Effective mass along ∇x from the ground state's density, in a hexagonal lattice with plane group p3

In the infinite continuum, H = −∇² + (∇²√ρ)/√ρ has ground state √ρ, where

ρ = 1 − 0.15 C₁ + 0.1 C₂ − 0.08 C₃ − 0.15 C₄
C₁ = cos x + cos y + cos(x − y)
C₂ = sin x − sin y − sin(x − y)
C₃ = cos(2x − y) + cos(x − 2y) + cos(x + y)
C₄ = sin(2x − y) − sin(x − 2y) − sin(x + y)

The coordinates are the phases of the reciprocal basis vectors, in which ∇² = ∂x² + ∂x∂y + ∂y². For small k along ∇x the lowest band is φ|k|². Bound φ = m/m*, which is also a mean-field condensate's superfluid fraction at this density.

Bounds are rounded outwards (lower ones down, upper ones up). Percentages come from the printed numbers.

For periodic u, the state √ρ exp(iκ(x + u)) has energy κ²J, where J = ⟨ρ|∇(x + u)|²⟩ is a mean over the cell. The best u is exact to order κ², so φ = min J. Subdividing the cell proves 0.3 ≤ ρ ≤ 1.57, so φ ≥ 0.3. By Cauchy–Schwarz, any conserved current also gives a lower bound. A uniform one gives φ ≥ 1/⟨1/ρ⟩ ≥ 0.89. At fixed x, ρ averages to 1 − 0.15 cos x + 0.1 sin x, so the best u(x) gives the harmonic mean of that, φ ≤ 0.984.

Any u has a residual r = ∇·ρ∇(x + u), and correcting it would lower J by exactly ⟨r (−∇·ρ∇)⁻¹ r⟩. Replacing ρ there by its extremes puts the minimum between J − R/0.3 and J − R/1.57, where R = ⟨r (−∇²)⁻¹ r⟩. These 36 waves are needed, with −∇²f = tf:

wave | t | mean square
f₁ = cos x | 1 | 1/2
f₂ = sin x | 1 | 1/2
f₃ = cos(x − y) | 1 | 1/2
f₄ = sin(x − y) | 1 | 1/2
f₅ = cos y | 1 | 1/2
f₆ = sin y | 1 | 1/2
f₇ = cos(2x − y) | 3 | 1/2
f₈ = sin(2x − y) | 3 | 1/2
f₉ = cos(x + y) | 3 | 1/2
f₁₀ = sin(x + y) | 3 | 1/2
f₁₁ = cos(x − 2y) | 3 | 1/2
f₁₂ = sin(x − 2y) | 3 | 1/2
f₁₃ = cos 2x | 4 | 1/2
f₁₄ = sin 2x | 4 | 1/2
f₁₅ = cos(2x − 2y) | 4 | 1/2
f₁₆ = sin(2x − 2y) | 4 | 1/2
f₁₇ = cos 2y | 4 | 1/2
f₁₈ = sin 2y | 4 | 1/2
f₁₉ = cos(3x − y) | 7 | 1/2
f₂₀ = sin(3x − y) | 7 | 1/2
f₂₁ = cos(3x − 2y) | 7 | 1/2
f₂₂ = sin(3x − 2y) | 7 | 1/2
f₂₃ = cos(2x + y) | 7 | 1/2
f₂₄ = sin(2x + y) | 7 | 1/2
f₂₅ = cos(x + 2y) | 7 | 1/2
f₂₆ = sin(x + 2y) | 7 | 1/2
f₂₇ = cos 3x | 9 | 1/2
f₂₈ = sin 3x | 9 | 1/2
f₂₉ = cos(3x − 3y) | 9 | 1/2
f₃₀ = sin(3x − 3y) | 9 | 1/2
f₃₁ = cos 3y | 9 | 1/2
f₃₂ = sin 3y | 9 | 1/2
f₃₃ = cos(4x − 2y) | 12 | 1/2
f₃₄ = sin(4x − 2y) | 12 | 1/2
f₃₅ = cos(2x + 2y) | 12 | 1/2
f₃₆ = sin(2x + 2y) | 12 | 1/2

∇x·∇C₁ = −f₂ − 0.5 f₄ − 0.5 f₆, ∇x·∇C₂ = f₁ − 0.5 f₃ − 0.5 f₅, ∇x·∇C₃ = −1.5 f₈ − 1.5 f₁₀ and ∇x·∇C₄ = 1.5 f₇ − 1.5 f₉. So u = 0 has r = 0.1 f₁ + 0.15 f₂ − 0.05 f₃ + 0.075 f₄ − 0.05 f₅ + 0.075 f₆ − 0.225 f₇ + 0.12 f₈ + 0.225 f₉ + 0.12 f₁₀ and R = 0.1²×(1/2)/1 + 0.15²×(1/2)/1 + 0.05²×(1/2)/1 + 0.075²×(1/2)/1 + 0.05²×(1/2)/1 + 0.075²×(1/2)/1 + 0.225²×(1/2)/3 + 0.12²×(1/2)/3 + 0.225²×(1/2)/3 + 0.12²×(1/2)/3 ≈ 0.04605, giving 0.846 ≤ φ ≤ 0.971, which gains nothing from below. Next vary u in f₁, f₂, f₇ and f₉.

−∇·(C₁∇f₁) = (1/4) f₃ + (1/4) f₅ + (3/4) f₇ + (3/4) f₉ + f₁₃
−∇·(C₂∇f₁) = (1/4) f₄ + (1/4) f₆ − (3/4) f₈ − (3/4) f₁₀ + f₁₄
−∇·(C₃∇f₁) = −(1/4) f₃ − (1/4) f₅ + (1/2) f₁₅ + (1/2) f₁₇ + (5/4) f₁₉ + (5/4) f₂₃
−∇·(C₄∇f₁) = −(1/4) f₄ + (1/4) f₆ − (1/2) f₁₆ + (1/2) f₁₈ + (5/4) f₂₀ − (5/4) f₂₄
−∇·(C₁∇f₂) = (1/4) f₄ + (1/4) f₆ + (3/4) f₈ + (3/4) f₁₀ + f₁₄
−∇·(C₂∇f₂) = −(1/4) f₃ − (1/4) f₅ + (3/4) f₇ + (3/4) f₉ − f₁₃
−∇·(C₃∇f₂) = (1/4) f₄ + (1/4) f₆ + (1/2) f₁₆ + (1/2) f₁₈ + (5/4) f₂₀ + (5/4) f₂₄
−∇·(C₄∇f₂) = −(1/4) f₃ + (1/4) f₅ + (1/2) f₁₅ − (1/2) f₁₇ − (5/4) f₁₉ + (5/4) f₂₃
−∇·(C₁∇f₇) = (3/4) f₁ + (3/4) f₃ + (3/2) f₁₃ + (3/2) f₁₅ + (9/4) f₁₉ + (9/4) f₂₁
−∇·(C₂∇f₇) = (3/4) f₂ − (3/4) f₄ − (3/2) f₁₄ + (3/2) f₁₆ + (9/4) f₂₀ − (9/4) f₂₂
−∇·(C₃∇f₇) = (3/4) f₉ + (3/4) f₁₁ + (9/4) f₂₇ + (9/4) f₂₉ + 3 f₃₃
−∇·(C₄∇f₇) = (3/4) f₁₀ + (3/4) f₁₂ − (9/4) f₂₈ − (9/4) f₃₀ + 3 f₃₄
−∇·(C₁∇f₉) = (3/4) f₁ + (3/4) f₅ + (3/2) f₁₃ + (3/2) f₁₇ + (9/4) f₂₃ + (9/4) f₂₅
−∇·(C₂∇f₉) = (3/4) f₂ − (3/4) f₆ − (3/2) f₁₄ + (3/2) f₁₈ + (9/4) f₂₄ − (9/4) f₂₆
−∇·(C₃∇f₉) = (3/4) f₇ + (3/4) f₁₁ + (9/4) f₂₇ + (9/4) f₃₁ + 3 f₃₅
−∇·(C₄∇f₉) = −(3/4) f₈ + (3/4) f₁₂ + (9/4) f₂₈ + (9/4) f₃₂ − 3 f₃₆

With coefficients c₁, c₂, c₇ and c₉, J = 1 − 0.1 c₁ − 0.15 c₂ + 0.225 c₇ − 0.225 c₉ + 0.5 c₁² − 0.1125 c₁c₇ − 0.1125 c₁c₉ + 0.5 c₂² + 0.075 c₂c₇ + 0.075 c₂c₉ + 1.5 c₇² − 0.06 c₇c₉ + 1.5 c₉². Near its minimum, u = 0.1 f₁ + 0.15 f₂ − 0.07 f₇ + 0.07 f₉ has J ≈ 0.9672 and
r = −0.058 f₃ + 0.072125 f₄ − 0.031 f₅ + 0.090125 f₆ − 0.0108 f₇ + 0.1365 f₈ + 0.0108 f₉ + 0.1365 f₁₀ + 0.03 f₁₃ + 0.0125 f₁₄ − 0.0005 f₁₅ + 0.009 f₁₆ + 0.0085 f₁₇ + 0.003 f₁₈ − 0.04175 f₁₉ + 0.0495 f₂₀ − 0.023625 f₂₁ − 0.01575 f₂₂ + 0.06175 f₂₃ − 0.0195 f₂₄ + 0.023625 f₂₅ + 0.01575 f₂₆ + 0.04725 f₂₈ − 0.0126 f₂₉ + 0.023625 f₃₀ + 0.0126 f₃₁ + 0.023625 f₃₂ − 0.0168 f₃₃ − 0.0315 f₃₄ + 0.0168 f₃₅ − 0.0315 f₃₆.
Then R ≈ 0.01625 (its largest parts being 25% from f₆, 19% from f₈ and 19% from f₁₀), so 0.913 ≤ φ ≤ 0.957. The best u has the symmetry of ∇x·∇ρ, and all such waves up to a cutoff give:

symmetrized waves in u | J ≤ | φ ≥ | φ ≤ | width/(1 − φ) | time
12 with t ≤ 3 | 0.9507 | 0.9425 | 0.9491 | 13% | 1 ms
30 with t ≤ 7 | 0.9488 | 0.9456 | 0.9482 | 5.0% | 0.9 ms
72 with t ≤ 19 | 0.94776 | 0.94761 | 0.94773 | 0.23% | 1 ms
162 with t ≤ 43 | 0.9477052 | 0.9477038 | 0.9477050 | 0.0023% | 4 ms

So 1.0551806 ≤ m*/m ≤ 1.0551821. Second order in ρ − 1 gives 1 − 0.04605, which is provably too high, by about 12% of 1 − φ.

Changing the modulation gives:

ρ | second order | certified φ
1 − 0.075 C₁ + 0.05 C₂ − 0.04 C₃ − 0.075 C₄ | 0.9885 | [0.9879, 0.9880]
1 + 0.075 C₁ − 0.05 C₂ + 0.04 C₃ + 0.075 C₄ | 0.9885 | [0.9885, 0.9886]
1 + 0.1 C₂ − 0.08 C₃ − 0.15 C₄ | 0.9708 | [0.9694, 0.9695]
1 − 0.15 C₁ − 0.08 C₃ − 0.15 C₄ | 0.9615 | [0.9559, 0.9560]
1 − 0.15 C₁ + 0.1 C₂ − 0.15 C₄ | 0.9588 | [0.9565, 0.9566]
1 − 0.15 C₁ + 0.1 C₂ − 0.08 C₃ | 0.9708 | [0.9655, 0.9656]